Ising model on the triangular bilayer, with J₁, J₁′, J₃, J₄′ and h

The infinite triangular bilayer consists of the integer points (x, y, z) with z = 0 or 1, with metric R² = x² + xy + y² + z². Each site has a spin σ = ±1, and H = Σ J σᵢσⱼ − Σ h σᵢ, counting each pair once, with couplings labelled by symmetry class.

class | R² | example | pairs per site
1 | 1 | (0,0,0) to (1,0,0), Δz = 0 | 3
1′ | 1 | (0,0,0) to (0,0,1), Δz = ±1 | 1/2
3 | 3 | (0,0,0) to (1,1,0) | 3
4′ | 4 | (0,0,0) to (1,1,1), Δz = ±1 | 3

Bound the ground-state energy per site, E₀, for (J₁, J₁′, J₃, J₄′, h) = (3, −1, 1, 1, 26), (20, 16, 6, 7, 212), (12, 4, 5, 1, 36), (8, 8, 3, 5, 71), (3, −2, 1, −1, 1) and (6, 5, 1, −1, 43).

With spatial averages M = ⟨σ⟩ and C = ⟨σᵢσⱼ⟩, the energy per site is E = 3J₁C₁ + (1/2)J₁′C₁′ + 3J₃C₃ + 3J₄′C₄′ − hM. An inequality that holds in every state of a small cluster can be averaged over all the cluster's symmetry images. That makes it a linear constraint on these moments in any configuration, periodic or not. Below, a, b, c, … are the values on a cluster's sites, in order, and brackets give the classes of their pairs. Each step adds a constraint that the last optimum violates, and minimizes E again. The steps were picked from a wider search, with the final certificate known.

For (3, −1, 1, 1, 26), E = −26M + 9C₁ − (1/2)C₁′ + 3C₃ + 3C₄′. Term by term, E ≥ −83/2 at the moments (M, C₁, C₁′, C₃, C₄′) = (1, −1, 1, −1, −1).
On the pair a (0,0,0), b (1,0,0) [in class 1], L₁ = ⟨(1−a)(1−b)⟩ = 1 − 2M + C₁ ≥ 0. It was −2 at the last optimum; now linear programming gives E ≥ −47/2 at (1, 1, 1, −1, −1).
On (0,0,0), (1,1,1) [in class 4′], L₂ = ⟨(1−a)(1−b)⟩ = 1 − 2M + C₄′ ≥ 0. It was −2; now E ≥ −35/2 at (1, 1, 1, −1, 1).
On (0,0,0), (1,1,0) [in class 3], L₃ = ⟨(1−a)(1−b)⟩ = 1 − 2M + C₃ ≥ 0. It was −2; now E ≥ −31/2 at (0, −1, 1, −1, −1).
On the equilateral triangle a (0,0,0), b (1,0,0), c (0,1,0) [all pairs in class 1], ⟨(a+b+c)²⟩ = 3 + 6C₁ ≥ 1, as the sum is odd, so L₄ = 1 + 3C₁ ≥ 0. It was −2; now E ≥ −85/6 at (1/3, −1/3, 1, −1/3, −1/3).
On the rhombus a (0,0,0), b (1,0,0), c (0,1,0), d (1,1,0) [ab, ac, bc, bd, cd in class 1; ad in 3], ⟨(a+b+c+d−1)²⟩ = 5 − 8M + 10C₁ + 2C₃ ≥ 1, so L₅ = 2 − 4M + 5C₁ + C₃ ≥ 0. It was −4/3; now E ≥ −27/2 at (1/2, 0, 1, 0, 0).
The certificate is E + 27/2 = (13/2)L₁ + 3L₂ + (5/2)L₃ + (1/2)L₅ + (1/2)(1 − C₁′), in which no term is negative. From above, a search of periodic cells suggests σ = −1 only at (0,0,0), (0,0,1), with periods (2,0,0), (0,2,0) (8-site cell). Per cell 12 of 24, 0 of 4, 12 of 24 and 12 of 24 pairs are antiparallel, which matches the optimum, so E₀ = −27/2.
Relative to the ordering energy (a uniformly random configuration’s energy minus this one’s), 27/2, the gap went 207%, 74%, 30%, 15%, 4.9%, 0, and dropping one constraint reopens it to 39% (L₁), 30% (L₂), 30% (L₃) or 4.9% (L₅). For general couplings the multipliers are (5h − 6J₁ − 30J₃ − 30J₄′)/8 on L₁, 3J₄′ on L₂, (18J₃ + h − 6J₁ − 6J₄′)/8 on L₃, (6J₁ + 6J₃ + 6J₄′ − h)/8 on L₅ and −J₁′/2 on (1 − C₁′). Varying h alone, the proof holds for 78/5 ≤ h ≤ 30. Above 30 the structure is beaten by σ = +1 everywhere, with moments (1, 1, 1, 1, 1).

For (20, 16, 6, 7, 212), E = −212M + 60C₁ + 8C₁′ + 18C₃ + 21C₄′. With L₁ to L₅, E ≥ −121 at (1, 1, −1, 1, 1).
On (0,0,0), (0,0,1) [in class 1′], L₆ = ⟨(1−a)(1−b)⟩ = 1 − 2M + C₁′ ≥ 0. It was −2; now E ≥ −106 at (1/2, 0, 0, 0, 0).
On a (2,−1,0), b (0,0,0), c (1,1,0), d (0,0,1), e (1,1,1) [bd, ce in 1′; ab, ac, bc, de in 3; ad, ae, be, cd in 4′], ⟨(a+b+c+d+e−2)²⟩ = 9 − 20M + 4C₁′ + 8C₃ + 8C₄′ ≥ 1, so L₇ = 2 − 5M + C₁′ + 2C₃ + 2C₄′ ≥ 0. It was −1/2; now E ≥ −529/5 at (3/5, 1/5, 1/5, 1/5, 1/5).
On a (2,0,0), b (0,1,0), c (1,2,0), d (2,0,1), e (0,1,1), f (1,2,1) [ad, be, cf in 1′; ab, ac, bc, de, df, ef in 3; ae, af, bd, bf, cd, ce in 4′], ⟨(a+b+c+d+e+f−3)²⟩ = 15 − 36M + 6C₁′ + 12C₃ + 12C₄′ ≥ 1, so L₈ = 7 − 18M + 3C₁′ + 6C₃ + 6C₄′ ≥ 0. It was −4/5; now E ≥ −317/3 at (2/3, 1/3, 1/3, 1/3, 1/3).
The certificate is E + 317/3 = 60L₁ + 20L₂ + 17L₃ + (15/2)L₆ + (1/6)L₈. Take σ = −1 only where 2x − y + 3z ≡ 0 mod 6 (12-site cell). Per cell 12 of 36, 2 of 6, 12 of 36 and 12 of 36 pairs are antiparallel, which matches the optimum, so E₀ = −317/3.
Relative to the ordering energy, 317/3, the gap went 15%, 0.32%, 0.13%, 0, and dropping one constraint reopens it to 45% (L₁), 13% (L₂), 11% (L₃), 9.5% (L₆) or 0.13% (L₈). For general couplings the multipliers are 3J₁ on L₁, (h − 6J₁ − J₁′ − 6J₃)/2 on L₂, (h − 6J₁ − J₁′ − 6J₄′)/2 on L₃, (J₁′ + h − 6J₁ − 6J₃ − 6J₄′)/4 on L₆ and (6J₁ + J₁′ + 6J₃ + 6J₄′ − h)/12 on L₈. Varying h alone, the proof holds for 182 ≤ h ≤ 214. Above 214 the structure is beaten by σ = +1 everywhere, with moments (1, 1, 1, 1, 1).

For (12, 4, 5, 1, 36), E = −36M + 36C₁ + 2C₁′ + 15C₃ + 3C₄′. With L₁ to L₈, E ≥ −91/4 at (−1/6, −1/3, −1, −1, 1/12).
On (2,0,0), (0,1,0), (1,2,0) [all pairs in class 3], (a+b+c)² ≥ 1 gives L₉ = 1 + 3C₃ ≥ 0. It was −2; now E ≥ −39/2 at (0, −1/3, −1, −1/3, −1/6).
On the sites of L₈, ⟨(a+b+c+d+e+f−1)²⟩ = 7 − 12M + 6C₁′ + 12C₃ + 12C₄′ ≥ 1, so L₁₀ = 1 − 2M + C₁′ + 2C₃ + 2C₄′ ≥ 0. It was −1; now E ≥ −286/15 at (1/3, −1/15, −1/3, −1/3, 1/3).
On the centred triangle a (1,−1,0), b (−1,0,0), c (0,0,0), d (0,1,0) [ac, bc, cd in 1; ab, ad, bd in 3], ⟨(a+b+c+d−1)²⟩ = 5 − 8M + 6C₁ + 6C₃ ≥ 1, so L₁₁ = 2 − 4M + 3C₁ + 3C₃ ≥ 0. It was −8/15; now E ≥ −18 at (1/3, −1/9, −1/3, −1/9, 1/9).
The certificate is E + 18 = 6L₅ + (1/2)L₆ + (3/2)L₁₀ + 2L₁₁. Take σ = −1 only where y + z ≡ 0 mod 2 (4-site cell). Per cell 8 of 12, 2 of 2, 8 of 12 and 4 of 12 pairs are antiparallel, and the moments are (0, −1/3, −1, −1/3, 1/3), so E₀ = −18.
Relative to the ordering energy, 18, the gap went 26%, 8.3%, 5.9%, 0, and dropping one constraint reopens it to 30% (L₅), 1.9% (L₆), 8.3% (L₁₀) or 5.9% (L₁₁). The simpler choice of σ = +1 everywhere has moments (1, 1, 1, 1, 1), so the certificate's nonzero terms are L₅ = 4, L₁₀ = 4 and L₁₁ = 4, and it lies 6·4 + (3/2)·4 + 2·4 = 38 above the lower bound.

For (8, 8, 3, 5, 71), E = −71M + 24C₁ + 4C₁′ + 9C₃ + 15C₄′. With L₁ to L₁₁, E ≥ −100/3 at (4/9, −1/9, −1/9, 1/3, −1/9).
On a (0,0,0), b (1,0,0), c (0,1,0), d (1,1,0), e (0,0,1), f (1,0,1), g (0,1,1), k (1,1,1), add these lines, whose means follow the arrows:
  −10(b + c + f + g) − 18(a + d + e + k) → −112M
  8(bc + fg) + 6(ab + ac + bd + cd + ef + eg + fk + gk) → 64C₁
  6(ae + dk) − 4(bf + cg) → 4C₁′
  6(ad + ek) → 12C₃
  6(ak + de) → 12C₄′
  af + ag + be + bk + ce + ck + df + dg − 4(bg + cf) → 0, in a further class 2, with R² = 2
Over 2⁸ states the least sum is −52, so L₁₂ = 13 − 28M + 16C₁ + C₁′ + 3C₃ + 3C₄′ ≥ 0. It was −2/3; now E ≥ −65/2 at (1/2, 0, 0, 1/3, 0).
The certificate is E + 65/2 = 4L₁ + 6L₂ + (1/8)L₆ + (7/8)L₈ + (5/4)L₁₂. Take σ = −1 only where x − y + 2z ≡ 0 mod 4 (8-site cell). Per cell 12 of 24, 2 of 4, 8 of 24 and 12 of 24 pairs are antiparallel, which matches the optimum, so E₀ = −65/2.
Relative to the ordering energy, 65/2, the gap went 2.6%, 0, and dropping one constraint reopens it to 1.5% (L₁), 20% (L₂), 0.36% (L₆), 1.5% (L₈) or 2.6% (L₁₂). As M = 1/2 − (4/3)L₁ + (1/24)L₆ − (1/24)L₈ + (1/12)L₁₂, any configuration within ε of E₀ has 1/2 − (1/3)ε ≤ M ≤ 1/2 + (1/3)ε.

For (3, −2, 1, −1, 1), E = −M + 9C₁ − C₁′ + 3C₃ − 3C₄′. With L₁ to L₁₂, E ≥ −8 at (0, −1/3, 1, −1/3, 1).
On (0,1,0), (1,2,0), (2,0,1) [ab in 3; ac, bc in 4′], (a+b−c)² ≥ 1 gives L₁₃ = 1 + C₃ − 2C₄′ ≥ 0. It was −4/3; now E ≥ −6 at (0, −1/3, 1, −1/3, 1/3).
On (0,0,0), (1,1,0), (0,0,1) [ac in 1′; ab in 3; bc in 4′], (a+b−c)² ≥ 1 gives L₁₄ = 1 − C₁′ + C₃ − C₄′ ≥ 0. It was −2/3; now E ≥ −16/3 at (0, −1/3, 1/3, −1/3, 1/3).
On the sites of L₇, ⟨(a+b+c−d−e)²⟩ = 5 − 4C₁′ + 8C₃ − 8C₄′ ≥ 1, so L₁₅ = 1 − C₁′ + 2C₃ − 2C₄′ ≥ 0. It was −2/3; now E ≥ −14/3 at (0, −1/3, −1/3, −1/3, 1/3).
On a (1,−1,0), b (0,0,0), c (1,0,0), d (2,0,0), e (0,1,0), f (1,1,0), g (1,−1,1), k (1,0,1), l (2,0,1), m (0,1,1), add:
  −(b + c + e + f + k + m) → −6M
  2(ce + km) + ac + bc + be + cd + cf + ef + gk + kl → 12C₁
  ck − em − 2(ag + dl) → −4C₁′
  2(ad + ae + de + gl + gm + lm) + bf → 13C₃
  −2(al + am + dg + dm + eg + el) → −12C₄′
  bk + bm + fk + fm − (ak + cg + cl + dk) → 0, in class 2
Over 2¹⁰ states the least sum is −9, so L₁₆ = 9 − 6M + 12C₁ − 4C₁′ + 13C₃ − 12C₄′ ≥ 0. It was −2; now E ≥ −13/3 at (1/3, −1/3, 1, 1, 1).
The certificate is E + 13/3 = (7/3)L₄ + (1/6)L₁₃ + (1/3)L₁₅ + (1/6)L₁₆. Take σ = −1 only where x − y ≡ 0 mod 3 (6-site cell). Per cell 12 of 18, 0 of 3, 0 of 18 and 0 of 18 pairs are antiparallel, which matches the optimum, so E₀ = −13/3.
Relative to the ordering energy, 13/3, the gap went 85%, 38%, 23%, 7.7%, 0, and dropping one constraint reopens it to 108% (L₄), 3.8% (L₁₃), 5.1% (L₁₅) or 7.7% (L₁₆). For general couplings the multipliers are (3J₁ − 2h)/3 on L₄, (6J₁′ + 18J₃ − 5h)/6 on L₁₃, (−3J₁′ − 4h)/6 on L₁₅, h/6 on L₁₆ and h − J₁′ − 6J₃ − 3J₄′ on (1 − C₄′). Varying J₁′ alone, the proof holds for −13/6 ≤ J₁′ ≤ −2.

For (6, 5, 1, −1, 43), E = −43M + 18C₁ + (5/2)C₁′ + 3C₃ − 3C₄′. With L₁ to L₁₆, E ≥ −23 at (1/2, 0, 0, 0, 1/2).
On a cluster of 16 sites, optimized weights (not listed), checked on all 2¹⁶ states, give L₁₇ = 73 − 102M + 48C₁ − 15C₁′ + 54C₃ − 54C₄′ ≥ 0. It was −5; now E ≥ −409/18 at (7/9, 5/9, 5/9, 5/9, 7/9).
The certificate is E + 409/18 = (46/3)L₁ + (10/3)L₆ + (1/18)L₁₇. Take σ = −1 only at (0,0,0), (1,1,1), with periods (3,0,0), (0,3,0) (18-site cell). Per cell 12 of 54, 2 of 9, 12 of 54 and 6 of 54 pairs are antiparallel, which matches the optimum, so E₀ = −409/18.
Relative to the ordering energy, 409/18, the gap went 1.2%, 0, and dropping one constraint reopens it to 28% (L₁), 18% (L₆) or 1.2% (L₁₇). The simpler choice of σ = +1 everywhere has moments (1, 1, 1, 1, 1), so the certificate's nonzero term is L₁₇ = 4, and it lies (1/18)·4 = 2/9 above the lower bound.

The searches whose results were kept took 2 s.